Exactly solvable pieces for the spin-1 Heisenberg model on a modulated body-centred cubic lattice, J = (1, 1/2, 1/2, 1/3)

Spins 1 sit on an infinite body-centred cubic lattice with a periodic pattern of couplings. Its 3D cell has three sites (A1, A2, B), and A2(−1,0,0) is A2 shifted by (−1,0,0) cells. Each cell's twelve bonds form four symmetry classes:
class 1, J₁ = 1: A1–A2, A1–A2(−1,0,0) (making chains)
class 2, J₂ = 1/2: A1–B(0,1,0), A1–B(1,1,0), A2–B(0,−1,1), A2–B(1,−1,1) (making one-dimensional strands)
class 3, J₃ = 1/2: A1–B, A1–B(1,0,0), A2–B(0,0,1), A2–B(1,0,1) (making one-dimensional strands)
class 4, J₄ = 1/3: A1–A2(0,1,0), A1–A2(−1,1,0) (making chains)
H = Σ J Sᵢ·Sⱼ counts each bond once, with ħ = 1. Bound the ground-state energy per site, e.

Decimal bounds are rounded outwards (lower ones down, upper ones up). Gaps and percentages come from the printed numbers.

Let cₖ be the mean of ⟨S·S⟩ over class k. The classes have 2/3, 4/3, 4/3 and 2/3 bonds per site, so e = (2/3)c₁ + (2/3)c₂ + (2/3)c₃ + (2/9)c₄. An operator inequality on a small piece, averaged over its symmetry copies, constrains c₁, c₂, c₃ and c₄ in any state. Minimizing e under such constraints gives a lower bound. A piece's sites are numbered as listed, and a sum of spins shares its letter with its quantum number.

Single bonds allow −2 ≤ c₁, c₂, c₃, c₄ ≤ 1, so e ≥ −40/9, with the optimum c = (−2, −2, −2, −2).

Stars.
(a) On the six-arm star {A1, A2, B, A2(−1,0,0), B(1,0,0), B(0,1,0), B(1,1,0)}, K = S₂+…+S₇ and T = S₁+K give S₁·K = (1/2)T(T+1) − (1/2)K(K+1) − 1, with minimum −7 at (K, T) = (6, 5) (next −6 at (5, 4), then −5 at (4, 3)). Its bonds 1–2, 1–4 (class 1), 1–6, 1–7 (class 2) and 1–3, 1–5 (class 3) give 2c₁ + 2c₂ + 2c₃ ≥ −7, which the last optimum's −12 violates.
(b) On the eight-arm star {A1, A2, B, A2(−1,0,0), A2(0,1,0), B(1,0,0), B(0,1,0), A2(−1,1,0), B(1,1,0)}, K = S₂+…+S₉ and T = S₁+K give S₁·K = (1/2)T(T+1) − (1/2)K(K+1) − 1, with minimum −9 at (K, T) = (8, 7) (next −8 at (7, 6), then −7 at (6, 5)). Its bonds 1–2, 1–4 (class 1), 1–7, 1–9 (class 2), 1–3, 1–6 (class 3) and 1–5, 1–8 (class 4) give 2c₁ + 2c₂ + 2c₃ + 2c₄ ≥ −9, which the last optimum's −16 violates.
By (a) and (b), e = (2/9)(2c₁ + 2c₂ + 2c₃) + (1/9)(2c₁ + 2c₂ + 2c₃ + 2c₄) ≥ −14/9 − 1 = −23/9, now at c = (−5/4, −5/4, −1, −1).

Complete multipartite pieces.
(c) On the complete bipartite graph of 2 + 3 sites {A1, A1(1,0,0), A2, B(1,0,0), B(1,1,0)}, K = S₁+S₂, L = S₃+S₄+S₅ and T = K+L give K·L = (1/2)T(T+1) − (1/2)L(L+1) − (1/2)K(K+1), with minimum −8 at (K, L, T) = (2, 3, 1) (next −6 at (2, 2, 0) and (2, 3, 2)). Its bonds 1–3, 2–3 (class 1), 1–5, 2–5 (class 2) and 1–4, 2–4 (class 3) give 2c₁ + 2c₂ + 2c₃ ≥ −8, which the last optimum's −7 satisfies.
They gain nothing, as c = (−5/4, −5/4, −1, −1) still satisfies all 19 inequalities kept for these pieces. The others aren't listed here.

Trial states give upper bounds.
Put A2 and B down and A1 up, reversing with each step along the third axis. Then 2 of 2, 4 of 4, 4 of 4 and 2 of 2 bonds are antiparallel, so c = (−1, −1, −1, −1) and e ≤ −20/9 < −2.2222.
On each antiparallel bond, with i up and j down, now apply exp(−2iθ SˣᵢSʸⱼ), and write s = sin θ, u = cos θ. These gates commute, and a partner of spin S shortens a site's mean spin by u^(2S). Summing 2S over a site's partners gives m = 16. With g = uᵐ⁻¹, a gated bond's ⟨S·S⟩ is multiplied by gᵢgⱼ + s(gᵢ + gⱼ):
  c₁ = −u³⁰ − 2su¹⁵
  c₂ = −u³⁰ − 2su¹⁵
  c₃ = −u³⁰ − 2su¹⁵
  c₄ = −u³⁰ − 2su¹⁵
At s = 0.06, c ≈ (−1.06414, −1.06414, −1.06414, −1.06414) and e ≤ −2.3647.

Each row keeps the pieces above it, except in the last column. Gaps run from the exact fractions above to the −2.3647 of the gated state, relative to its magnitude.
pieces added | inequalities kept for these pieces (the strongest for each left side) | e ≥ | gap | e ≥ from these and single bonds
single bonds | 8 | −4.4445 | 88% | −4.4445
stars | 41 | −2.5556 | 8.1% | −2.5556
complete multipartite pieces | 19 | −2.5556 | 8.1% | −2.8889
The last column also rests on:
  2c₁ + 2c₂ + 2c₃ + 2c₄ ≥ −10, from equal weights on the complete bipartite graph of 2 + 4 sites {A1, A1(1,0,0), A2, A2(0,1,0), B(1,0,0), B(1,1,0)}
  for complete multipartite pieces, e = (2/9)(2c₁ + 2c₂ + 2c₃) + (1/9)(2c₁ + 2c₂ + 2c₃ + 2c₄) ≥ −16/9 − 10/9 = −26/9
Of the inequalities kept in all rows together, 56 aren't printed above, as no bound in the table needs them.

So −2.5556 ≤ e ≤ −2.3647. The gated state leaves slack 0.6152 in (a) and 0.4869 in (b). Multiplied by 2/9 and 1/9, that is 72% and 28% of the gap of 0.1909. With e ≤ −2.3647, single bonds and the lettered inequalities force c₁ ≤ 0.930; c₂ ≤ 0.930; c₃ ≤ 0.930; −1.430 ≤ c₄ ≤ −0.141.

Varying J₄ alone also uses:
  2c₂ + 2c₄ ≥ −5, from equal weights on the four-arm star {A1, A2(0,1,0), B(0,1,0), A2(−1,1,0), B(1,1,0)}
  2c₁ + 2c₃ + 2c₄ ≥ −7, from equal weights on the six-arm star {A1, A2, B, A2(−1,0,0), A2(0,1,0), B(1,0,0), A2(−1,1,0)}
The bound is then a broken line:
J₄ | optimal c | e ≥
0 to 1 | (−3/2, −1, −1, −1) | −7/3 − (2/3)J₄
1 to 2 | (−1, −1, −1, −3/2) | −2 − J₄